A strict-correlation bound on the ground state of two electrons hopping on 5 sites of a square lattice

A finite lattice model has two spin-½ electrons, at most two per site. The sites are A (0,0), B (2,0), C (0,1), D (1,1), E (2,1):

  A   B
  C D E

The Coulomb pair energy 36/r is rounded to w = 36, 25, 18, 16 at squared distances r² = 1, 2, 4, 5. A pair on one site has w = 50. A trap 2r² around D gives the rounded site energies v = A 4, B 4, C 2, D 0, E 2. With n_i counting the particles on site i, the Hamiltonian is Ĥ = T + Σ v_i n_i + W, where W is the total repulsion and T hops with amplitude −t = −5 along the bonds AC, BE, CD, DE. E₀ is its lowest eigenvalue.

Bounds are rounded outwards (lower ones down, upper ones up). Gaps come from the printed numbers.

The pair energies are
   A  B  C  D  E
A 50 18 36 25 16
B    50 16 25 36
C       50 36 18
D          50 36
E             50

Upper bounds. Without hopping, a best configuration (list of occupied sites) is AE, with repulsion 16 and site energy 6, so E₀ ≤ 22. A trial vector from diagonalizing 25 states of least |S_z| gives E₀ ≤ 10.79, with ⟨n⟩ = A 0.36, B 0.36, C 0.58, D 0.13, E 0.58 (rounding makes them total 2.01). Gaps are relative to the 11.21 that hopping gains.

Lower bounds. For any potential u, Ĥ = (T + Σ (v_i + u_i) n_i) + (W − Σ u_i n_i). The first part describes free fermions, and is at least the sum of its lowest filled levels, which are rounded down here. The second is classical, and is at least its minimum over the 15 configurations.
1. Take u = 0. The filled levels sum to −2·7.19 = −14.38. The classical minimum is 16, at AE (tied with BC). So E₀ ≥ 1.62 (gap 82%).
2. Take u = −v, which leaves bare hopping. The filled levels sum to −2·8.67 = −17.34. The classical minimum is 16 + 6 = 22, at AE (tied with BC and CE). So E₀ ≥ 4.66 (gap 55%).
3. Take the mean field of the trial occupations, Σ_{j≠i} w_ij ⟨n_j⟩ + 25⟨n_i⟩, rounded and shifted: u = (1, 1, 0, 15, 0). The filled levels sum to −2·3.60 = −7.20. The classical minimum is 25 − 16 = 9, at AD (tied with BD). So E₀ ≥ 1.80 (gap 80%).
4. Maximize over u, which is Kohn–Sham theory with the strictly correlated functional, and round: u = (0, 0, 2, 11, 2). The filled levels sum to −2·3.09 = −6.18. The classical minimum is 25 − 11 = 14, at AD (tied with AE, BC, BD and CE). So E₀ ≥ 7.82 (gap 26%).

Before u is rounded, mixtures of the free ground states and of the classical minima share one density, A 0.28, B 0.28, C 0.57, D 0.29, E 0.57 (uncertified; rounding makes them total 1.99). The determinant of the filled levels is itself a trial state, with energy at most 19.8. The gap of 2.97 has two sources: the trial vector lies 1.93 above step 4's sum of levels and 1.04 above its classical minimum. Eight of the vector's likeliest configurations are
configuration | repulsion W | Σu | W − Σu above its minimum | probability
CE | 18 | 4 | 0 | 0.322
AE | 16 | 2 | 0 | 0.225
BC | 16 | 2 | 0 | 0.225
AB | 18 | 0 | 4 | 0.097
AD | 25 | 11 | 0 | 0.034
BD | 25 | 11 | 0 | 0.034
CD | 36 | 13 | 9 | 0.026
DE | 36 | 13 | 9 | 0.026

Changing the hopping, with u optimized anew and each gap relative to that hopping's gain:
t | E₀ ≥, with u = 0 | E₀ ≥, best u | E₀ ≤ | gap
1 | 14.4 | 19.73 | 20.28 | 32%
2 | 11.5 | 17.06 | 18.16 | 29%
5 | 1.6 | 7.82 | 10.79 | 26%
8 | −8.7 | −2.08 | 2.51 | 24%
20 | −50.1 | −42.88 | −35.18 | 13%
80 | −257.9 | −248.93 | −240.50 | 3.2%